A bulk donor with Rashba coupling, in a Zeeman field

In effective atomic units, H = ½p² + 0.6(σ_xp_y − σ_yp_x) − σ_z − 1/r, with Pauli matrices σ. Enclose E, the lowest level with J_z = L_z + σ_z/2 = 1/2 and odd parity in z, in the 3D continuum.

Bounds, including intermediate ones, are rounded outwards (lower ones down, upper ones up). Gaps and percentages come from the printed numbers.

Without the attraction, H₀ has the lowest band ½p² − √((0.6p_y)² + (0.6p_x)² + 1²). At its minimum the spin lies along the field, and the energy is E₀ = −1.

Absorbing the coupling into a matrix gauge field costs at most (0.36 + 0.36)/2, so the diamagnetic inequality in z > 0 gives E ≥ −0.125 − 0.36 − 1 = −1.485. Giving 0.335p² to the attraction puts its lowest level in this sector, n = 2, at −0.125/0.67. Then the band of H₀ − 0.335p² starts at −0.6²/0.66 − 0.33·1²/0.72 = −265/264. Together, E ≥ −1.1904. From above, the trial function r e^(−λr) with nℓ, m, spin = 2p, 0, ↑ has ⟨H⟩ = 0.5λ² − 0.5λ − 1, and λ = 0.5 gives E ≤ −1.125.

To prove E ≥ ε, show that H − ε has no negative eigenvalue. For a share t of the kinetic energy, write H − ε = [t(p² + λ²)/2 − 1/r] + W. The bracket is diagonal in the Sturmians, which are Coulomb functions with the common exponent λ and ⟨1/r⟩ = 1. Its entries are tλn − 1, with n = radial nodes + ℓ + 1, so only the first few are negative. If W ≥ 0, then W ≥ WP(PWP)⁻¹PW for any projector P (Aronszajn), and with P on a few Sturmians that leaves a finite matrix. For one function φ, with w = ⟨s, Wφ⟩ on each Sturmian s, the determinant changes sign, so that one negative eigenvalue is lifted, if ⟨φ, Wφ⟩ + Σw²/(tλn − 1) < 0. Sturmians left out of a table have w = 0.

Take t = 0.69, λ = 0.7 and ε = −1.182. Then the band of H₀ − 0.345p² starts at −0.6²/0.62 − 0.31·1²/0.72 ≥ −1.01121. That is at least ε + tλ²/2 = −1.01295, so W ≥ 0. For the single Sturmian φ with nℓ, m, spin = 2p, 0, ↑,
  Wφ = [0.434/r + 0.937 + 0.6(σ_xp_y − σ_yp_x) − σ_z]φ.
The table has each operator's element between s and φ at λ = 1. By scaling, w is their sum with the weights 0.937/0.7 ≈ 1.3386, 0.6 and −1/0.7 ≈ −1.4286, plus 0.434 for s = φ.
s (nℓ, m, spin) | overlap | σ_xp_y − σ_yp_x | σ_z | w | tλn − 1 | w²/(tλn − 1)
2p, 0, ↑ | 2 | 0 | 2 | 0.2540 | −0.034 | −1.898
3p, 0, ↑ | −1 | 0 | −1 | 0.09000 | 0.449 | 0.01804
3d, 1, ↓ | 0 | −√2 | 0 | −0.8485 | 0.449 | 1.603
The last column and ⟨φ, Wφ⟩ = 0.2540 add up to −0.023 < 0. That lifts the bracket's only negative entry, so E ≥ −1.182.

A mixture φ = Σ c·s does better, at t = 0.46, λ = 0.8 and ε = −1.15. Then the band of H₀ − 0.23p² starts at −1. That covers ε + tλ²/2 = −1.0028. With ⟨X⟩ for ⟨s, Xφ⟩ at λ = 0.8,
  w = ⟨s, Wφ⟩ = 0.432·n·c + 0.83⟨1⟩ + 0.6⟨σ_xp_y − σ_yp_x⟩ − ⟨σ_z⟩.
s (nℓ, m, spin) | c | ⟨1⟩ | ⟨σ_xp_y − σ_yp_x⟩ | ⟨σ_z⟩ | w | tλn − 1 | w²/(tλn − 1)
2p, 0, ↑ | 20 | 56.25 | −2.828 | 56.25 | 6.021 | −0.264 | −137.3
3p, 0, ↑ | −5 | −43.75 | 0 | −43.75 | 0.9575 | 0.104 | 8.815
3d, 1, ↓ | 2 | 7.50000 | −28.2843 | −7.50000 | −0.6536 | 0.104 | 4.108
4p, 0, ↑ | 0 | 9.882 | 0.8944 | 9.882 | −1.143 | 0.472 | 2.768
4d, 1, ↓ | 0 | −3.0619 | 8.6603 | 3.0619 | −0.4071 | 0.472 | 0.35
4f, 0, ↑ | 0 | 0 | −2.683 | 0 | −1.610 | 0.472 | 5.492
Here Σ cw = 114.3 and the last column sums to −115.8. Their total is negative, so E ≥ −1.15.

Now P takes all Sturmians with n ≤ N. The upper bound is Rayleigh–Ritz's in the same shells, with its own λ, and both are checked in interval arithmetic.
N | functions | λ | t | lower | upper | gap/binding | seconds, given λ
2 | 1 | 0.75 | 0.64 | −1.184 | −1.125 | 0.41 | 0.009
3 | 3 | 0.7 | 0.6 | −1.1472 | −1.1433 | 0.027 | 0.009
4 | 6 | 0.65 | 0.67 | −1.14593 | −1.14501 | 0.0063 | 0.009
6 | 15 | 0.8 | 0.45 | −1.145330 | −1.1453135 | 1.1e-4 | 0.009
8 | 28 | 0.8 | 0.45 | −1.14531772 | −1.145317493 | 1.6e-6 | 0.01
11 | 55 | 0.8 | 0.45 | −1.14531754277 | −1.14531754197 | 5.5e-9 | 0.01
λ and t are only roughly tuned in each row, so a row can do worse than an earlier bound. The binding energy obeys 0.14531754197 ≤ E₀ − E ≤ 0.14531754277, and relative gaps use its lower end. The earlier lower bounds fall short of the best upper one by 234% (diamagnetic inequality), 31% (shared kinetic energy), 25% (one-function projection) and 3.2% (mixture).

Perturbation theory from −1/8 adds −1 at first order, and −0.36 (ℓ = 2) at second order. Its total, −1.485, is below the best lower bound by 234% of the binding energy.

Keeping only the lowest angular momenta, at N = 6 and the same λ, with t searched afresh:
max ℓ | its weight in ψ at N = 11 (uncertified) | lower | upper
1 | 0.9799 | −1.189 | −1.124
2 | 0.0111 | −1.1473 | −1.1437
3 | 0.0088 | −1.14626 | −1.14512
4 | 1.0e-4 | −1.145336 | −1.145301

The best Ritz function's moments (uncertified), with the first trial's in brackets, are ⟨1/r⟩ ≈ 0.286 (0.250), ⟨r⟩ ≈ 4.35 (5.00), ⟨σ_xp_y − σ_yp_x⟩ ≈ −0.0820 (0) and ⟨σ_z⟩ ≈ 0.978 (1.00).

Varying the Zeeman field:
Zeeman field | E₀ | binding at least | at most
0 | −0.18 | 0.17529 | 0.17530
0.5 | −0.5 | 0.16898 | 0.16899
1 | −1 | 0.14531 | 0.14532
2 | −2 | 0.13459 | 0.13460
4 | −4 | 0.12964 | 0.12966

The sector's lowest level of H + gσ_z is concave in g, and its slope is the mean ⟨σ_z⟩. So the chords between lower bounds at ±g and E ≤ −1.14531754197 enclose that mean.
g | lower at g | lower at −g | mean ≥ | ≤
0.3 | −0.85522538069 | −1.44023849833 | 0.966 | 0.984
0.03 | −1.11601347501 | −1.17466528518 | 0.9768 | 0.9783
0.003 | −1.14238510205 | −1.14825041981 | 0.97747 | 0.97763